CH₃ torsion in 1-methyltetrazole: the A–E splitting

The CH₃ group of 1-methyltetrazole (SMILES Cn1cnnn1) turns about its C–N bond. In cm⁻¹, on 2π-periodic functions,

H = −5.56 d²/dφ² + V, V = 41(1 − cos 3φ)/2 − 5(1 − cos 6φ)/2.

V was fitted to MP2/def2-TZVP energies along a relaxed scan, and F = 5.56 comes from the reduced moment of inertia; the rounded numbers define H.

H mixes the waves exp(imφ) only within a class of m modulo 3. Let E_A and E_E be the lowest levels for m ≡ 0 and m ≡ 1, and bound δ = E_E − E_A. All claims are about this model, not about experiment.

Bounds, including derived ones and any figure marked "at least", are rounded outwards (lower ones down, upper ones up). Widths and ratios come from the printed numbers.

With c = cos 3φ, V = 15.5 − 20.5c + 5c² ≥ 0. The positive function exp(bc) has local energy Hψ/ψ = V + 50.04(bc − b²(1 − c²)). At b = 0.26 that is 12.1173 − 7.4896c + 8.382704c², least at c = 0.447, so by Barta's inequality both levels are at least 10.44.

In plane waves the diagonal is 5.56m² + 18, and m is coupled to m ± 3 by −10.25 and to m ± 6 by 1.25. For E_E keep the 3 waves m = −2, 1, 4, whose diagonal entries are 40.24, 23.56, 106.96. The lowest eigenvector of this block is about (0.409, 0.907, 0.099), and gives E_E ≤ 17.8219.

Since V ≥ 0 and E_E ≤ 17.9, on the omitted waves H − E_E is at least the diagonal matrix 5.56m² − 17.9, which is 121.1 at m = −5, 254.54 at m = 7, 337.94 at m = −8 and 538.1 at m = 10, and larger beyond. Eliminating them (a Schur complement) therefore takes at most Σₘ H_am H_mb/(5.56m² − 17.9) from the block, as a matrix in a and b. The corners lose 10.25²/121.1 + 1.25²/337.94 = 0.87219 at m = −2 and 10.25²/254.54 + 1.25²/538.1 = 0.41566 at m = 4; the off-diagonal entries beside them lose −0.106 and −0.0503, and the diagonal loses 0.0190 at m = 1. With 17.7411 subtracted from its diagonal, the lowered block has the positive pivots 21.63, 1.042, 0.0084. So E_E ≥ 17.7411.

Keeping more waves of least |m| in each class gives:

waves | E_A | E_E | δ | width/final δ | time
1 | [11.4, 18.0] | ≤ 23.6 | no bound | – | 2 ms
3 | [14.18209, 14.18671] | [17.7411, 17.8219] | [3.554, 3.640] | 0.024 | 5 ms
5 | [14.18254, 14.18272] | [17.75240, 17.75269] | [3.56968, 3.57015] | 0.00013 | 10 ms
7 | [14.182552, 14.182553] | [17.752421, 17.752424] | [3.569868, 3.569872] | 1.1×10⁻⁶ | 30 ms

With 1 wave the omitted floor, 22.24 at |m| = 2, is not above the rounded upper bound 23.6, so E_E has no Schur bound. Barta's bound misses E_A by 3.7, or 1.0 times δ, and the Schur bound overtakes it with 1 wave. The two levels' brackets separate with 3 waves. For 1-methyltetrazole the splitting is 107.02 to 107.03 GHz, 0.642 of the free rotor's value 5.56 cm⁻¹.

Changing one thing at a time:

change | waves | E_A | δ | lower end/3.569868
CD₃ (F = 2.96) | 7 | [11.778, 11.779] | [0.9930, 0.9932] | 0.278
CT₃ (F = 2.09) | 9 | [10.275, 10.276] | [0.3955, 0.3956] | 0.111
cos 6φ term dropped | 5 | [16.569, 16.570] | [3.51332, 3.51368] | 0.984
coefficient 41 lowered to 35 | 7 | [12.170, 12.171] | [3.950, 3.951] | 1.11
coefficient 41 raised to 47 | 7 | [16.073, 16.074] | [3.208, 3.209] | 0.899

Second-order perturbation theory in the coupling 10.25 gives 5.56 − (10.25²/5.56)(1/3 + 1/15 − 2/9) = 2.20 without the term in cos 6φ, which is too low by at least 1.3.

Gaps and ratios use the printed bounds unless stated. Intermediate decimals and uncertified values are each rounded from full precision. The final splitting is the row with 7 waves.